Solvable potentials from below for a cubic potential in two dimensions

(a) A particle in two dimensions has H = −∇² + V with V = 2r³ (ħ²/2m = 1). E₀ < E₁ < … are its levels among radial states. Bound the first levels from below, each by its own solvable potential, and enclose the spacing E₁ − E₀.
(b) E₀ < E₁ < … are its levels with angular momentum ℓ = 1. The rest is as in (a).
(c) E₀ < E₁ < … are its levels with angular momentum ℓ = 2. The rest is as in (a).

Bounds are rounded outwards (lower ones down, upper ones up). Percentages and bounds on E₁ − E₀ come from the rounded numbers as printed.

(a) Here ∇²ψ = ψ″ + ψ′/r, with weight r.

By the min–max principle, V ≥ V₀ + C everywhere puts each level at least C above the matching level of V₀. The best V₀ can differ for each n.

Level n = 0. The harmonic potential V₀ = 9r²/4 has levels eₙ = (3/2)(4n + 2). Since
  V − V₀ + 27/64 = 2r³ − 9r²/4 + 27/64 = (r − 3/4)²(2r + 3/4) ≥ 0
min–max gives E₀ ≥ 3 − 27/64 = 165/64.

Level n = 1. The harmonic potential V₀ = 4r² has levels eₙ = 2(4n + 2). Since
  V − V₀ + 19/8 = 2r³ − 4r² + 19/8 = (r − 4/3)²(2r + 4/3) + 1/216 ≥ 0
min–max gives E₁ ≥ 12 − 19/8 = 77/8.

Level n = 2. The harmonic potential V₀ = 81r²/16 has levels eₙ = (9/4)(4n + 2). Since
  V − V₀ + 29/6 = 2r³ − 81r²/16 + 29/6 = (r − 5/3)²(2r + 97/78) + (75/208)(r − 88/45)² ≥ 0
min–max gives E₂ ≥ 45/2 − 29/6 = 53/3.

Upper bounds. The eigenvalues of H on any two-dimensional subspace, its Ritz values, lie above E₀ and E₁ in turn. Take φ = r e^(−3r) and the orthogonal χ = (r − 2/3)φ. Matrix elements are taken as (g, Hh) = ∫(g′h′ + Vgh). Averaging over the normalized φ², ⟨rⁿ⁺¹⟩/⟨rⁿ⟩ = (n + 4)/6, so ⟨1/r²⟩ = 6, ⟨1/r⟩ = 2, ⟨r⟩ = 2/3, ⟨r²⟩ = 5/9, ⟨r³⟩ = 5/9, ⟨r⁴⟩ = 35/54 and ⟨r⁵⟩ = 70/81. Then
  (φ, Hφ) = ⟨2r³ + 9 − 6/r + 1/r²⟩ = 10/9 + 9 − 12 + 6 = 37/9
  (φ, Hχ) = ⟨2r⁴ − 4r³/3 + 9r − 15 + 6/r − 2/(3r²)⟩ = 35/27 − 20/27 + 6 − 15 + 12 − 4 = −4/9
  (χ, Hχ) = ⟨2r⁵ − 8r⁴/3 + 8r³/9 + 9r² − 24r + 20 − 16/(3r) + 4/(9r²)⟩ = 140/81 − 140/81 + 40/81 + 5 − 16 + 20 − 32/3 + 8/3 = 121/81
  ‖χ‖² = ⟨r² − 4r/3 + 4/9⟩ = 5/9 − 8/9 + 4/9 = 1/9
The Ritz values solve (E − 37/9)(E − 121/9) = 16/9, so E₀ ≤ 79/9 − √((14/3)² + 16/9) = 79/9 − 2√53/3 < 3.93 and E₁ ≤ 79/9 + √((14/3)² + 16/9) = 79/9 + 2√53/3 < 13.64.

So 2.57 ≤ E₀ ≤ 3.93 and 9.62 ≤ E₁ ≤ 13.64, which gives 5.69 ≤ E₁ − E₀ ≤ 11.07. Numerically (not certified) the levels are 2.886, 10.476 and 19.285, so the lower bounds 2.57, 9.62 and 17.66 miss by 4.2%, 11% and 21% of the first spacing.

(b) Writing ψ = re^(iθ)f(r) makes f a radial function in 4 dimensions, with ∇²f = f″ + 3f′/r and weight r³.

Level n = 0. The harmonic potential V₀ = 49r²/16 has levels eₙ = (7/4)(4n + 4). Since
  V − V₀ + 16/15 = 2r³ − 49r²/16 + 16/15 = 2r(r − 1)² + (15/16)(r − 16/15)² ≥ 0
min–max gives E₀ ≥ 7 − 16/15 = 89/15.

Level n = 1. The harmonic potential V₀ = 4r² has levels eₙ = 2(4n + 4). Since
  V − V₀ + 19/8 = 2r³ − 4r² + 19/8 = (r − 4/3)²(2r + 4/3) + 1/216 ≥ 0
min–max gives E₁ ≥ 16 − 19/8 = 109/8.

Level n = 2. The harmonic potential V₀ = 49r²/9 has levels eₙ = (7/3)(4n + 4). Since
  V − V₀ + 6 = 2r³ − 49r²/9 + 6 = (r − 9/5)²(2r + 67/45) + (4/15)(r − 21/10)² ≥ 0
min–max gives E₂ ≥ 28 − 6 = 22.

Upper bounds. Take φ = r² e^(−4r) and the orthogonal χ = (r − 1)φ. Averaging over the normalized φ², ⟨rⁿ⁺¹⟩/⟨rⁿ⟩ = (n + 8)/8, so ⟨1/r²⟩ = 32/21, ⟨1/r⟩ = 8/7, ⟨r⟩ = 1, ⟨r²⟩ = 9/8, ⟨r³⟩ = 45/32, ⟨r⁴⟩ = 495/256 and ⟨r⁵⟩ = 1485/512. Then
  (φ, Hφ) = ⟨2r³ + 16 − 16/r + 4/r²⟩ = 45/16 + 16 − 128/7 + 128/21 = 2225/336
  (φ, Hχ) = ⟨2r⁴ − 2r³ + 16r − 36 + 22/r − 4/r²⟩ = 495/128 − 45/16 + 16 − 36 + 176/7 − 128/21 = 275/2688
  (χ, Hχ) = ⟨2r⁵ − 4r⁴ + 2r³ + 16r² − 56r + 65 − 28/r + 4/r²⟩ = 1485/256 − 495/64 + 45/16 + 18 − 56 + 65 − 32 + 128/21 = 10613/5376
  ‖χ‖² = ⟨r² − 2r + 1⟩ = 9/8 − 2 + 1 = 1/8
The Ritz values solve (E − 2225/336)(E − 10613/672) = 75625/903168, so E₀ ≤ 5021/448 − √((6163/1344)² + 75625/903168) < 6.62 and E₁ ≤ 5021/448 + √((6163/1344)² + 75625/903168) < 15.81.

So 5.93 ≤ E₀ ≤ 6.62 and 13.62 ≤ E₁ ≤ 15.81, which gives 7.00 ≤ E₁ − E₀ ≤ 9.88. Numerically (not certified) the levels are 6.320, 14.683 and 23.931, so the lower bounds 5.93, 13.62 and 22.00 miss by 4.7%, 13% and 23% of the first spacing.

(c) Writing ψ = r²e^(2iθ)f(r) makes f a radial function in 6 dimensions, with ∇²f = f″ + 5f′/r and weight r⁵.

Level n = 0. The harmonic potential V₀ = 4r² has levels eₙ = 2(4n + 6). Since
  V − V₀ + 19/8 = 2r³ − 4r² + 19/8 = (r − 4/3)²(2r + 4/3) + 1/216 ≥ 0
min–max gives E₀ ≥ 12 − 19/8 = 77/8.

Level n = 1. The harmonic potential V₀ = 81r²/16 has levels eₙ = (9/4)(4n + 6). Since
  V − V₀ + 29/6 = 2r³ − 81r²/16 + 29/6 = (r − 5/3)²(2r + 97/78) + (75/208)(r − 88/45)² ≥ 0
min–max gives E₁ ≥ 45/2 − 29/6 = 53/3.

Level n = 2. The harmonic potential V₀ = 49r²/9 has levels eₙ = (7/3)(4n + 6). Since
  V − V₀ + 6 = 2r³ − 49r²/9 + 6 = (r − 9/5)²(2r + 67/45) + (4/15)(r − 21/10)² ≥ 0
min–max gives E₂ ≥ 98/3 − 6 = 80/3.

Upper bounds. Take φ = r⁴ e^(−6r) and the orthogonal χ = (r − 7/6)φ. Averaging over the normalized φ², ⟨rⁿ⁺¹⟩/⟨rⁿ⟩ = (n + 14)/12, so ⟨1/r²⟩ = 12/13, ⟨1/r⟩ = 12/13, ⟨r⟩ = 7/6, ⟨r²⟩ = 35/24, ⟨r³⟩ = 35/18, ⟨r⁴⟩ = 595/216 and ⟨r⁵⟩ = 595/144. Then
  (φ, Hφ) = ⟨2r³ + 36 − 48/r + 16/r²⟩ = 35/9 + 36 − 576/13 + 192/13 = 1211/117
  (φ, Hχ) = ⟨2r⁴ − 7r³/3 + 36r − 96 + 76/r − 56/(3r²)⟩ = 595/108 − 245/54 + 42 − 96 + 912/13 − 224/13 = −49/468
  (χ, Hχ) = ⟨2r⁵ − 14r⁴/3 + 49r³/18 + 36r² − 144r + 200 − 112/r + 196/(9r²)⟩ = 595/72 − 4165/324 + 1715/324 + 105/2 − 168 + 200 − 1344/13 + 784/39 = 16175/8424
  ‖χ‖² = ⟨r² − 7r/3 + 49/36⟩ = 35/24 − 49/18 + 49/36 = 7/72
The Ritz values solve (E − 1211/117)(E − 16175/819) = 343/3042, so E₀ ≤ 12326/819 − √((1283/273)² + 343/3042) < 10.34 and E₁ ≤ 12326/819 + √((1283/273)² + 343/3042) < 19.77.

So 9.62 ≤ E₀ ≤ 10.34 and 17.66 ≤ E₁ ≤ 19.77, which gives 7.32 ≤ E₁ − E₀ ≤ 10.15. Numerically (not certified) the levels are 10.090, 19.021 and 28.653, so the lower bounds 9.62, 17.66 and 26.66 miss by 5.3%, 15% and 22% of the first spacing.